Ranking 5 shapes of H₅⁴⁺

Shape I: Sites 1–5 are fixed in the xy plane at (0,2), (1,1), (2,0), (3,1) and (4,2), with x in units of 1.1 and y in units of 1.1√3.
Shape II: Sites 1–5 are fixed at (0,1,1), (1,1,0), (2,0,0), (3,0,1) and (4,1,1), in units of 2.2/√2.
Shape III: Sites 1–5 are fixed at (0,0,1), (0,1,0), (0,2,1), (1,1,1) and (2,2,1), in units of 2.2/√2.
Shape IV: Sites 1–5 are fixed in the xy plane at (0,0), (0,1), (1,1), (2,1) and (3,1), in units of 2.2.
Shape V: Sites 1–5 are fixed at (0,0,0), (1,0,1), (2,1,1), (3,1,0) and (3,2,1), in units of 2.2/√2.
Each site holds a proton. An electron in ℝ³ has H = −½Δ − Σ Zᵢ/rᵢ in atomic units, Zᵢ being the 5 charges and rᵢ its distances to them. How do I, II, III, IV and V rank by the ground energy E, and by E + U with the nuclear repulsion U?

Bounds are rounded outwards (lower ones down, upper ones up). Differences and the percentage come from the printed bounds.

First, each one's point group, its repulsion, and the upper bound from an atomic orbital exp(−Zᵢrᵢ) on the best site:
I (C₂v): U = 5/2.2 + 2/√14.52 + 3/4.4 is in [3.479409, 3.479410]. Site 2 feels the potential 3/2.2 + 1/3.81 ≈ 1.63, and gives E ≤ −2.07.
II (C₂): U = 4/2.2 + 3/√14.52 + 2/√24.2 + 1/√38.72 is in [3.172741, 3.172742]. Site 3 feels the potential 2/2.2 + 2/3.81 ≈ 1.43, and gives E ≤ −1.89.
III (C₁): U = 6/2.2 + 2/√9.68 + 1/√14.52 + 1/4.4 is in [3.859801, 3.859802]. Site 4 feels the potential 4/2.2 ≈ 1.82, and gives E ≤ −2.24.
IV (Cs): U = 4/2.2 + 1/√9.68 + 2/4.4 + 1/√24.2 + 1/6.6 + 1/√48.4 is in [3.092673, 3.092674]. Site 3 feels the potential 2/2.2 + 1/3.11 + 1/4.4 ≈ 1.46, and gives E ≤ −1.91.
V (C₁): U = 5/2.2 + 2/√14.52 + 1/4.4 + 1/√24.2 + 1/√33.88 is in [3.399944, 3.399945]. Site 3 feels the potential 3/2.2 + 1/3.81 ≈ 1.63, and gives E ≤ −2.07.

By Lieb's monotonicity theorem, E can't fall if none of the 10 distances shrinks.
E(III) ≤ E(I): going from one to the other stretches R₁₃ from 3.11 to 4.4, R₁₄ from 2.2 to 3.81 and R₃₅ from 3.11 to 4.4.
E(III) ≤ E(II): going from one to the other stretches R₁₃ from 3.11 to 3.81, R₁₄ from 2.2 to 4.92, R₁₅ from 4.4 to 6.22, R₂₄ from 2.2 to 3.81, R₂₅ from 3.81 to 4.92 and R₃₅ from 3.11 to 3.81.
E(III) ≤ E(IV): going from one to the other stretches R₁₄ from 2.2 to 4.92, R₁₅ from 4.4 to 6.96, R₂₄ from 2.2 to 4.4, R₂₅ from 3.81 to 6.6 and R₃₅ from 3.11 to 4.4.
E(V) ≤ E(II): going from one to the other stretches R₁₅ from 5.82 to 6.22, R₂₅ from 4.4 to 4.92 and R₃₅ from 2.2 to 3.81.
E(V) ≤ E(IV): sending V's sites 1–5 to IV's 5, 4, 3, 1, 2 stretches R₁₃ from 3.81 to 4.4, R₁₄ from 4.92 to 6.96, R₁₅ from 5.82 to 6.6, R₂₄ from 3.81 to 4.92 and R₃₄ from 2.2 to 3.11.

Write E = −k²/2. Relative to −½Δ + k²/2, each k/rᵢ has the eigenvalue 1/n on the nth shell of Sturmians (hydrogen orbitals with exponent k) about its site. Raising these to 1/(N+1) past shell N can only strengthen the attraction, and dropping them only weaken it, so finite matrices enclose E (Birman–Schwinger). The table has these enclosures, and how many of the 10 pairs they order.
N | I | II | III | IV | V | by E | by E+U | time
2 | [−2.89, −1.45] | [−2.85, −1.29] | [−2.94, −1.64] | [−2.85, −1.27] | [−2.89, −1.42] | 0 | 0 | 0.1 s
4 | [−2.33, −2.08] | [−2.17, −1.82] | [−2.50, −2.33] | [−2.16, −1.76] | [−2.29, −1.97] | 3 | 2 | 0.2 s
6 | [−2.283, −2.236] | [−2.088, −2.013] | [−2.463, −2.432] | [−2.06, −1.94] | [−2.217, −2.146] | 9 | 8 | 0.5 s
9 | [−2.272, −2.258] | [−2.071, −2.051] | [−2.4550, −2.4450] | [−2.035, −2.010] | [−2.203, −2.186] | 10 | 9 | 3.4 s

N = 9 leaves open I/V in E + U. The ground state is invariant under its point group, and the same shells give a floor ρ under the second invariant level. So an invariant Gaussian trial function with variance σ² has Temple's E ≥ ⟨H⟩ − σ²/(ρ − ⟨H⟩).
I: 224 functions (9.3 s) give E ≤ ⟨H⟩ ≤ −2.2666211 and σ² ≤ 4.97×10⁻⁵; with ρ = −1.77, E(I) ≥ −2.2666211 − 4.97×10⁻⁵/0.4966211 ≥ −2.26673.
V: 565 functions (17 s) give E ≤ ⟨H⟩ ≤ −2.197045 and σ² ≤ 4.50×10⁻⁵; with ρ = −1.9, E(V) ≥ −2.197045 − 4.50×10⁻⁵/0.297045 ≥ −2.19720.

With the best bounds above, the differences in E are I − III in [0.178, 0.189], V − I in [0.06942, 0.06969], II − V in [0.126, 0.147] and IV − II in [0.016, 0.061]. So III < I < V < II < IV. The widest enclosure is 6.1% of the least difference between III and IV, 0.41. The single orbitals wrongly put IV below II. The differences in E + U are II − IV in [0.019, 0.065], V − II in [0.081, 0.102], I − V in [0.00977, 0.01005] and III − I in [0.192, 0.203]. So IV < II < V < I < III.